Density-matrix bounds for the mercaptomethyl anion (H₂CSH⁻) as the C–S bond stretches, (4e, 4o)

The model geometry is Cs, with these bond lengths in Å: C–S 1.76; C–H1, C–H2 1.10; S–H3 1.39. Angles: H1–C–S 110°, H3–S–C 105°. Dihedral: H1–C–S–H3 119°. From there C–S is set to r = 1.5, 1.76, 2.1, 2.6, 3, 3.5 and 4.4 Å, the pieces moving rigidly. At each point H is the Coulomb Hamiltonian of 4 electrons in the 4 natural orbitals of a ¹A′ CASSCF/cc-pVDZ solution, with 11 inner orbitals (8 a′, 3 a″) kept full. This finite model is defined by its integrals in double precision, and its lower bounds say nothing about the continuum.

Orbitals at 1.76 Å (Cs labels; main atomic weights):
1 (a′): σ(C–S); S 3p 55%, C 2p 36%
2 (a′): σ(S–H3); H3 1s 48%, S 3p 47%
3 (a′): σ*(S–H3); H3 1s 46%, S 3p 36%
4 (a′): σ*(C–S); C 2p 38%, S 3p 37%

E(r) is H's lowest singlet eigenvalue, in millihartree (mEh) from −437.049 hartree. The correlation energy will mean its depth below the restricted Hartree–Fock solution of H that is reached from Φ, the closed-shell determinant of these orbitals with most weight in that state. How do the lower bounds hold up along this path, and do MP2 or coupled cluster fall below them?

Energy bounds are rounded outwards (lower ones down, upper ones up), and MP2, CCSD and CCSD(T) energies towards E. The bounds' gaps, and the percentages that follow, come from the printed numbers, and are rounded up where marked ≤.

⟨H⟩ is linear in the one- and two-electron density matrices (the moments), so its minimum under conditions that every state obeys is a lower bound, here certified in interval arithmetic. The minimizing moments are called the optimum. With annihilators a, occupations n = a†a and their total N, ⟨B†B⟩ ≥ 0 for any linear combination B of monomials aa (D), a†a† (Q) or a†a (G). For aaa (T1) or a†aa (T2), the three-electron terms cancel in ⟨B†B + BB†⟩ ≥ 0. The moments are spin-invariant, and obey the sum rules ⟨X(N − 4)⟩ = ⟨XS_z⟩ = 0 for X = 1 or a†a.

Full CI gives the trial state Ψ (¹A′), which is numerically exact, so the gaps below are the lower bounds' own slack.
r | natural occupations | weight of Φ | correlation energy | E ≤
1.5 Å | 1.99 1.98 0.02 0.01 | 0.98 | 25.2 | 30.457
1.76 Å | 1.98 1.97 0.03 0.02 | 0.98 | 29.9 | −29.610
2.1 Å | 1.97 1.96 0.04 0.03 | 0.97 | 35.3 | −19.004
2.6 Å | 1.97 1.93 0.07 0.03 | 0.95 | 36.8 | 13.976
3 Å | 1.97 1.97 0.03 0.02 | 0.97 | 30.4 | 30.611
3.5 Å | 1.99 1.97 0.03 0.01 | 0.98 | 27.3 | 37.541
4.4 Å | 1.99 1.97 0.03 0.01 | 0.98 | 27.8 | 39.197

Lower bounds, with each gap as a share of the correlation energy:
r | DQ | DQG | DQG+T1 | DQG+T1+T2
1.5 Å | 23.90 (26%) | 30.188 (1.1%) | 30.455 (≤ 0.0080%) | 30.456 (≤ 0.0040%)
1.76 Å | −44.36 (49%) | −30.359 (2.5%) | −29.617 (0.023%) | −29.611 (≤ 0.0034%)
2.1 Å | −42.0 (65%) | −19.993 (2.8%) | −19.022 (0.051%) | −19.006 (≤ 0.0057%)
2.6 Å | −13.0 (73%) | 12.858 (3.0%) | 13.947 (0.079%) | 13.972 (0.011%)
3 Å | −5.7 (119%) | 29.743 (2.9%) | 30.555 (0.18%) | 30.610 (≤ 0.0033%)
3.5 Å | −0.9 (141%) | 36.700 (3.1%) | 37.483 (0.21%) | 37.540 (≤ 0.0037%)
4.4 Å | −11.4 (182%) | 38.360 (3.0%) | 39.099 (0.35%) | 39.195 (≤ 0.0072%)
mean seconds | 0.01 | 0.02 | 0.03 | 0.08

Next is the DQG optimum, uncertified. An eigenvalue is the least value of a condition's mean square over B with coefficients of norm 1 (– if above −10⁻⁵).
r | DQG gap | largest difference from Ψ's occupations | T1 eigenvalue | T2 eigenvalue | gap closed by T1
1.5 Å | 0.269 | 0.0002 | −0.0010 | −0.0020 | 99.3%
1.76 Å | 0.749 | 0.0009 | −0.0016 | −0.0027 | 99.1%
2.1 Å | 0.989 | 0.0012 | −0.0023 | −0.0040 | 98%
2.6 Å | 1.118 | 0.0019 | −0.0034 | −0.0060 | 97%
3 Å | 0.868 | 0.0025 | −0.0021 | −0.0037 | 94%
3.5 Å | 0.841 | 0.0011 | −0.0015 | −0.0026 | 93%
4.4 Å | 0.837 | 0.0010 | −0.0018 | −0.0029 | 88%

At 1.76 Å, Ψ has the leading weights |2200⟩ 0.978, |2020⟩ 0.012, |0202⟩ 0.0080 (digits are occupations of that point's natural orbitals, in order). The DQG optimum violates T1, for example on orbitals 1 [σ(C–S)], 2 [σ(S–H3)], 3 [σ*(S–H3)] and 4 [σ*(C–S)]. Take B₁ = a₃↑a₁↓a₁↑, B₂ = a₃↑a₂↓a₂↑ and B₃ = a₄↑a₂↓a₁↑ (braces are anticommutators).
rounded mean of | Ψ | DQG
{B₁†, B₁} = n₁↑n₁↓n₃↑ + (1−n₁↑)(1−n₁↓)(1−n₃↑) = 1 − n₁↑ − n₁↓ − n₃↑ + n₁↑n₁↓ + n₁↑n₃↑ + n₁↓n₃↑ | 0.0200 | 0.0190
{B₂†, B₂} = n₂↑n₂↓n₃↑ + (1−n₂↑)(1−n₂↓)(1−n₃↑) | 0.0006 | 0.0008
{B₃†, B₃} = n₁↑n₂↓n₄↑ + (1−n₁↑)(1−n₂↓)(1−n₄↑) | 0.0006 | 0.0003
{B₁†, B₂} = [n₃↑ + (1−n₃↑)]a†₁↑a†₁↓a₂↓a₂↑ = a†₁↑a†₁↓a₂↓a₂↑ | 0.0013 | 0.0037
{B₁†, B₃} = [n₁↑ + (1−n₁↑)]a†₁↓a†₃↑a₄↑a₂↓ = a†₁↓a†₃↑a₄↑a₂↓ | −0.0012 | −0.0028
{B₂†, B₃} = [n₂↓ + (1−n₂↓)]a†₂↑a†₃↑a₄↑a₁↑ = a†₂↑a†₃↑a₄↑a₁↑ | 0.0005 | 0.0005
For B = B₁ − 2B₂ + 2B₃, the last column gives ⟨B†B + BB†⟩ = 0.0190 + 4×0.0008 + 4×0.0003 − 4×0.0037 − 4×0.0028 − 8×0.0005 = −0.0066, against 0.0108 in Ψ. Alone, this 3×3 block gives E ≥ −29.710, closing 87% of the gap.

At 2.6 Å, where the DQG gap is largest in mEh, Ψ has the leading weights |2200⟩ 0.951, |2020⟩ 0.034, |0202⟩ 0.012. The DQG optimum violates T1, for example on orbitals 1 [σ(S–H3)], 2 [σ(C–S)], 3 [σ*(C–S)] and 4 [σ*(S–H3)]. Take B₁ = a₃↑a₁↓a₁↑ and B₂ = a₄↑a₂↓a₁↑.
rounded mean of | Ψ | DQG
{B₁†, B₁} = n₁↑n₁↓n₃↑ + (1−n₁↑)(1−n₁↓)(1−n₃↑) = 1 − n₁↑ − n₁↓ − n₃↑ + n₁↑n₁↓ + n₁↑n₃↑ + n₁↓n₃↑ | 0.0464 | 0.0437
{B₂†, B₂} = n₁↑n₂↓n₄↑ + (1−n₁↑)(1−n₂↓)(1−n₄↑) | 0.0005 | 0.0000
{B₁†, B₂} = [n₁↑ + (1−n₁↑)]a†₁↓a†₃↑a₄↑a₂↓ = a†₁↓a†₃↑a₄↑a₂↓ | −0.0044 | −0.0083
In the last column B₂ has a mean square of about zero, which by Cauchy–Schwarz leaves no room for such a cross term. For B = B₁ + 4B₂, ⟨B†B + BB†⟩ = 0.0437 + 16×0.0000 − 8×0.0083 = −0.0227, against 0.0192 in Ψ. Alone, this 2×2 block gives E ≥ 13.267, closing 37% of the gap.

At 4.4 Å, Ψ has the leading weights |2200⟩ 0.981, |2020⟩ 0.011, |1111⟩ 0.0049. The DQG optimum violates T1, for example on orbitals 1 [S 3p], 2 [σ(S–H3)], 3 [σ*(S–H3)] and 4 [outer S d]. Take B₁ = a₃↑a₂↓a₁↑ and B₂ = a₄↑a₁↓a₁↑.
rounded mean of | Ψ | DQG
{B₁†, B₁} = n₁↑n₂↓n₃↑ + (1−n₁↑)(1−n₂↓)(1−n₃↑) = 1 − n₁↑ − n₂↓ − n₃↑ + n₁↑n₂↓ + n₁↑n₃↑ + n₂↓n₃↑ | 0.0019 | 0.0011
{B₂†, B₂} = n₁↑n₁↓n₄↑ + (1−n₁↑)(1−n₁↓)(1−n₄↑) | 0.0019 | 0.0006
{B₁†, B₂} = [n₁↑ + (1−n₁↑)]a†₂↓a†₃↑a₄↑a₁↓ = a†₂↓a†₃↑a₄↑a₁↓ | 0.0019 | 0.0020
In the last column the cross term's size exceeds the Cauchy–Schwarz limit √(0.0011×0.0006) = 0.0008. For B = B₁ − B₂, ⟨B†B + BB†⟩ = 0.0011 + 0.0006 − 2×0.0020 = −0.0023, against 0.0000 in Ψ. Alone, this 2×2 block gives E ≥ 38.899, closing 64% of the gap.

MP2, CCSD (iterated from the CISD amplitudes) and CCSD(T) are floating-point values for the same H, on the restricted Hartree–Fock solution that Φ relaxes to. A ? means that the printed bounds do not decide. Unmarked values lie above E.
r | HOMO–LUMO gap (hartree) | MP2 | CCSD | CCSD(T)
1.5 Å | 0.97 | 39.0 | 30.458 | 30.457 ?
1.76 Å | 1.01 | −19.1 | −29.602 | −29.607
2.1 Å | 0.71 | −5.7 | −18.978 | −18.992
2.6 Å | 0.48 | 28.6 | 14.050 | 14.002
3 Å | 0.65 | 40.4 | 30.661 | 30.639
3.5 Å | 0.81 | 45.4 | 37.565 | 37.558
4.4 Å | 0.71 | 45.8 | 39.228 | 39.223
None of the values shown falls below a lower bound.

One point's lower bound and another's upper bound enclose E(4.4 Å) − E(1.76 Å), which the trial energies put at 68.807.
conditions | at least | at most | width over that
DQG | 38.360 − (−29.610) = 67.97 | 39.197 − (−30.359) = 69.556 | 2.3%
DQG+T1 | 39.099 − (−29.610) = 68.709 | 39.197 − (−29.617) = 68.814 | 0.15%
DQG+T1+T2 | 39.195 − (−29.610) = 68.805 | 39.197 − (−29.611) = 68.808 | 0.0044%
DQG proves that 1.76 Å is the lowest of these points in this orbital space, whereas DQ cannot rule out 2.1 Å.